Lehmann's bounds on three ¹A₁ levels of Li₂He⁶⁺ (equilateral triangle, R = 1.5 bohr)

Two electrons move in the continuum around fixed nuclei: Li(1), Li(2) and He form an equilateral triangle of side R, where R = 1.5. In atomic units Ĥ = h₁ + h₂ + 1/r₁₂, with h = −∇²/2 − 3/r_Li(1) − 3/r_Li(2) − 2/r_He. Energies omit the nuclear repulsion, 2·6/1.5 + 9/1.5 = 14. The point group is C2v, with Li(1) at (0, 0.75, −0.32), Li(2) at (0, −0.75, −0.32) and He at (0, 0, 0.97). In the sector ¹A₁ (totally symmetric), the levels are E₀ ≤ E₁ ≤ …, with each multiplet counted once. Enclose the lowest few together.

Energy bounds are rounded outwards (lower ones and ρ down, upper ones up), and certified gaps are rounded up. Heights above E₀ and their percentages come from the printed bounds.

The states of h below −1.56 are counted by the eigenvalues above 1 of its Birman–Schwinger kernel. Expanding that in 1950 Sturmians, with a bound on the rest, shows that eigenvalue number 29 is at most 0.967, so there are only 28: 12×a₁ + 7×b₂ + 6×b₁ + 3×a₂. Gaussian orbitals |i⟩ approximate those, and 2×b₁ + 3×a₁ + 3×b₂ + a₂ more allow for correlation. Bounds on their residuals prove h ≥ Σ eᵢ|i⟩⟨i| − 1.56(1 − P), where P projects on all 37. These are the main ones used below, with their radius about the centre of charge, their mean inverse distance from each kind of centre (which shows where they sit) and their e:

orbital | √⟨r²⟩ | ⟨1/r_Li(1)⟩ | ⟨1/r_He⟩ | e
1a₁ | 0.888 | 1.74 | 0.76 | −8.243
1b₂ | 0.977 | 1.94 | 0.67 | −7.519
2a₁ | 1.11 | 0.83 | 2.07 | −5.843
3a₁ | 1.3 | 1.03 | 0.60 | −3.891
4a₁ | 1.6 | 0.77 | 0.73 | −3.647
5a₁ | 1.7 | 0.73 | 0.85 | −3.225

Without repulsion a configuration has its bare energy, the sum of its e. A state with an electron outside P is only known to lie above −8.243 − 1.56 = −9.803, a ceiling on every bound from these orbitals. Bazley's projection restores part of the repulsion: by Cauchy–Schwarz, 1/r₁₂ is at least the operator that is (Q r₁₂ Q)⁻¹ on a set Q of configurations and 0 elsewhere, so that replacement lowers every level.

Alone in Q, a configuration is lifted by 1/⟨r₁₂⟩, which is less than its true ⟨1/r₁₂⟩, while the others stay at their bare energies. The lowest few are:

sector | configuration | bare | ⟨r₁₂⟩ | bare + 1/⟨r₁₂⟩ | ⟨1/r₁₂⟩
¹A₁ | (1a₁)² | −8.243 − 8.243 = −16.486 | 1.091 | −15.57 | 1.28
¹A₁ | (1b₂)² | −7.519 − 7.519 = −15.038 | 1.162 | −14.18 | 1.35
¹A₁ | 1a₁ 2a₁ | −8.243 − 5.843 = −14.086 | 1.379 | −13.36 | 0.924
¹A₁ | 1a₁ 3a₁ | −8.243 − 3.891 = −12.134 | 1.361 | −11.40 | 1.05
¹A₁ | 1a₁ 4a₁ | −8.243 − 3.647 = −11.890 | 1.640 | −11.28 | 0.834
¹A₁ | (2a₁)² | −5.843 − 5.843 = −11.686 | 1.088 | −10.77 | 1.30
¹A₁ | 1a₁ 5a₁ | −8.243 − 3.225 = −11.468 | 1.782 | −10.91 | 0.718

That projection supplies a ρ ≤ Eₙ. Take the lowest n Ritz functions ψ of K correlated Gaussians, with upper bounds λ and residuals r = (Ĥ − λ)ψ. If their matrix of (Ĥ − x)(Ĥ − ρ) has k negative eigenvalues, then at least k levels lie between x and ρ, so Eₙ₋ₖ > x. That is Lehmann's bound. Even with half its kinetic energy, h is certified to stay above −14.1. So with T the electrons' kinetic energy and any s > 0, Ĥ + c ≥ (T + s)/2 for c = 28.2 + s/2. Dividing the product by Ĥ + c gives a weighted bound, in which (ρ + c)μ takes the place of ‖r‖² when x is near λ, for a certified μ ≥ 2⟨r|(T + s)⁻¹|r⟩. For comparison, "one by one" estimates the gap from applying that to single functions from the top down, each taking as its ρ the better of the result for the level above and Bazley's bound on it.

¹A₁ has 15·16/2 (a₁⊗a₁) + 10·11/2 (b₂⊗b₂) + 8·9/2 (b₁⊗b₁) + 4·5/2 (a₂⊗a₂) = 221 configurations. With Q made from the lowest orbitals:

orbitals | size of Q | E₀ ≥ | E₁ ≥ | E₂ ≥ | E₃ ≥
1 | 1 | −15.570 | −15.038 | −14.086 | −12.134
2 | 2 | −15.527 | −14.086 | −13.972 | −12.134
3 | 4 | −15.521 | −13.973 | −13.298 | −12.134
4 | 5 | −15.519 | −13.971 | −13.298 | −12.134
6 | 12 | −15.499 | −13.938 | −13.288 | −11.468
9 | 20 | −15.495 | −13.926 | −13.267 | −11.345
13 | 34 | −15.490 | −13.911 | −13.252 | −11.342
28 | 133 | −15.483 | −13.892 | −13.239 | −11.302
32 | 175 | −15.473 | −13.863 | −13.230 | −11.255
37 | 221 | −15.455 | −13.817 | −13.204 | −11.249

Take n = 3, ρ = −11.249, s = 5 and c = 30.7. In brackets is each Ritz value's gap to its weighted lower bound, with both rounded outwards:

K | λ₀ | λ₁ | λ₂ | seconds
12 | −15.370 (0.481) | −13.649 (1.091) | −13.029 (1.556) | 0.5
24 | −15.407 (0.112) | −13.703 (0.258) | −13.096 (0.411) | 1.1
48 | −15.415 (0.025) | −13.718 (0.055) | −13.114 (0.104) | 3.0
96 | −15.4178 (0.0030) | −13.7207 (0.0071) | −13.118 (0.016) | 10
192 | −15.41802 (0.00040) | −13.72108 (0.00094) | −13.1190 (0.0020) | 36
384 | −15.418049 (0.000046) | −13.72112 (0.00013) | −13.11913 (0.00022) | 150

At K = 384, the certified gaps compare with the estimates from the matrix's diagonal alone:

level | ‖r‖²/(ρ − λ) | unweighted gap | μ(ρ + c)/(ρ − λ) | weighted gap | one by one
E₀ | 0.647/4.169049 ≈ 0.16 | 0.16 | 9.82×10⁻⁶·19.451/4.169049 ≈ 4.6×10⁻⁵ | 0.000046 | 9.8×10⁻⁵
E₁ | 0.798/2.47212 ≈ 0.32 | 0.33 | 1.50×10⁻⁵·19.451/2.47212 ≈ 0.00012 | 0.00013 | 0.00044
E₂ | 0.623/1.87013 ≈ 0.33 | 0.33 | 2.04×10⁻⁵·19.451/1.87013 ≈ 0.00021 | 0.00022 | 0.00021

level | leading configurations (uncertified) | best enclosure | height above E₀
E₀ | (1a₁)² 90%, (1b₂)² 9% | [−15.418095, −15.418049] | —
E₁ | (1b₂)² 75%, 1a₁ 2a₁ 16% | [−13.72125, −13.72112] | [1.696799, 1.696975] (±0.0052%)
E₂ | 1a₁ 2a₁ 82%, (1b₂)² 13% | [−13.11935, −13.11913] | [2.298699, 2.298965] (±0.0058%)